Delsarte–Yudin and Cohn–Woo three-point bounds for 11 particles on the sphere S⁶ with the long-range repulsion −r^(3/2)

N = 11 classical particles lie on the unit sphere in ℝ⁷, and r is the chord between two. The energy E sums −r^(3/2) over all 55 pairs, and E₀ is its minimum.

Bounds are rounded outwards (lower ones down, upper ones up). The percentages that pairs and triples leave or close come from the printed bounds.

With t = x·y = 1 − r²/2, a pair has f(t) = −(2 − 2t)^(3/4). The zonal polynomials of S⁶ are P₁ = t, P₂ = (7t² − 1)/6, P₃ = (3t³ − t)/2, P₄ = (33t⁴ − 18t² + 1)/16, … By the addition theorem, each structure factor S_k = 1 + (2/11) Σ_pairs P_k(t) is a sum of squares. For h = Σ c_k P_k,
E = 60.5 c₀ − 5.5 h(1) + Σ_pairs (f − h) + 5.5 Σ_(k≥1) c_k S_k,
so E₀ ≥ 60.5 c₀ − 5.5 h(1) if h ≤ f and c₁, c₂, … ≥ 0.

Where should h touch f? The uniform moments are ⟨t^j⟩ = 0, 1/7, 0, … If S₁ to S_m vanished, a particle's 10 partners would have Σ t^j = 11⟨t^j⟩ − 1 = −1, 4/7, −1, … up to j = m. Rule m, the Gauss or Radau quadrature for these sums, puts w partners at each root t of a polynomial. As f's derivatives are nonnegative, its Hermite interpolant there is an h ≤ f. Each has c_k ≥ 0, and proves E₀ ≥ 5.5 Σ w f. The last column is the rule's own 1 + Σ w P_(m+1)(t), which no real configuration can make negative. All entries are calculated from the unrounded t and w.
m | polynomial | t (w) | f(t) | lower bound | S_(m+1)
1 | 10t + 1 | −1/10 (10) | −1.806 | −99.353 | −0.55
2 | (t + 1)(21t + 1) | −1 (0.55), −1/21 (9.45) | −2.828, −1.742 | −99.0708 | 0.67
At m = 3, 7t² + 14t + 1 has a root outside (−1, 1). Rule 2 has S₄ = 2.1, S₅ = 0.31, S₆ = 1.3, S₇ = 0.55, S₈ = 1.7, and nothing negative up to k = 14, so by duality those degrees add nothing.

For an explicit h of degree 2, round the nodes to −1, 0, 0 (doubled where h is tangent). Calculated unrounded and shown to 6 decimals, f's divided differences are
order 0: −2.828427, −1.681793, −1.681793
order 1: 1.146634, 1.261345
order 2: 0.11471
h = −2.828427 + 1.146634(t + 1) + 0.11471(t + 1)t
= −1.681793 + 1.261345t + 0.11471t²
= −1.665406 + 1.261345 P₁ + 0.098323 P₂.
Here f − h = (t + 1)t² f⁽³⁾(ξ)/6 ≥ 0, h(1) = −0.305738 and E₀ ≥ −99.076.

Could real particles follow rule 2? Call its shells A, B. The polynomials ℓ_a = Σ ℓ_ak P_k that are 1 on shell a and 0 on the others are −0.05 − 1.05 P₁, 1.05 + 1.05 P₁. Sums of their products would be uniform averages, so a pair in shell c, at t, would carry 11 Σ ℓ_ak ℓ_bk P_k(t)/n_k − ℓ_a(1)δ_bc − ℓ_b(1)δ_ac triangles with the other sides a and b, where n_k = 1, 7 counts harmonics. The table uses the unrounded t and ℓ.
ab on c | Gram determinant | count
AA on A | −4 | 0.495
AB on A | −1.098 | −0.945
BB on A | −0.009 | 10.395
AA on B | −1.098 | −0.055
AB on B | −0.009 | 0.605
BB on B | 0.993 | 7.845
The count is negative for AB on A and AA on B. The count is positive, although a negative determinant forbids the triangle, for AA on A, BB on A and AB on B.

For three distinct particles x, y, z let u = x·y, v = x·z, p = y·z − uv and q = (1 − u²)(1 − v²). The zonal polynomials of the azimuths about x become Q₀ = 1, Q₁ = p, Q₂ = (6p² − q)/5, Q₃ = (8p³ − 3pq)/5, Q₄ = (80p⁴ − 48p²q + 3q²)/35, Q₅ = (24p⁵ − 20p³q + 3pq²)/7, … Averaged over triples, M_k[i, j] = 9⟨u^i v^j Q_k⟩ + ⟨u^(i+j) (1 − u²)^k⟩ is positive semidefinite, by the same addition theorem, and the Gram determinant requires q ≥ p². A semidefinite program adds this up to total degree D, and interval arithmetic verifies its bound.
D | moments | nearest shells t (w) with w > 0.06, uncertified | lower bound | seconds
4 | 10 | −1 (0.5), −0.16 (1.8), −0.02 (7.6) | −99.0529 | 0.1
6 | 22 | −0.84 (0.8), −0.1 (3.4), −0.001 (5.8) | −99.0425 | 0.1
8 | 40 | −1 (0.3), −0.4 (1.7), 0 (8) | −99.03460 | 0.5
10 | 66 | −1 (0.3), −0.4 (1.7), 0 (8) | −99.03459 | 0.8
12 | 101 | −1 (0.3), −0.4 (1.7), 0 (8) | no gain | 0.9

The best of 1000 numerical descents has, numerically, 2 kinds of site (9 + 2). Its pairs lie at t = −1 (×1), −1/2 (×9), 0 (×45), where f = −2.828, −2.280, −1.682. Its verified energy gives −99.03459 ≤ E₀ ≤ −99.02466. Random positions average −91.131, so the correlation energy (the amount that the upper bound saves) is 7.894. Pairs alone leave 0.58% of the correlation energy. Triples close 38.8% of that at D = 4, 61.3% at D = 6, 78.5% at D = 8, 78.5% at D = 10 and 78.5% at D = 12, leaving 0.13%.

At D = 6 the gain over pairs (uncertified) falls to 11% without M₁ and 17% without M₂. It stays above 95% without any one of q ≥ p², M₀ and M₃. At D = 10, S₁ to S₄ are 0, 0.015, 0.87, 1.7 in the relaxed optimum (where 0 means under 10⁻⁴) and 0, 0.023, 0.92, 1.5 in the trial. On the trial, the certificate's slack comes from M₂ (94%) and smaller terms (6%). No pair's slack can exceed the gap, so interval bounds on it show that a ground state has every r ≥ 0.53.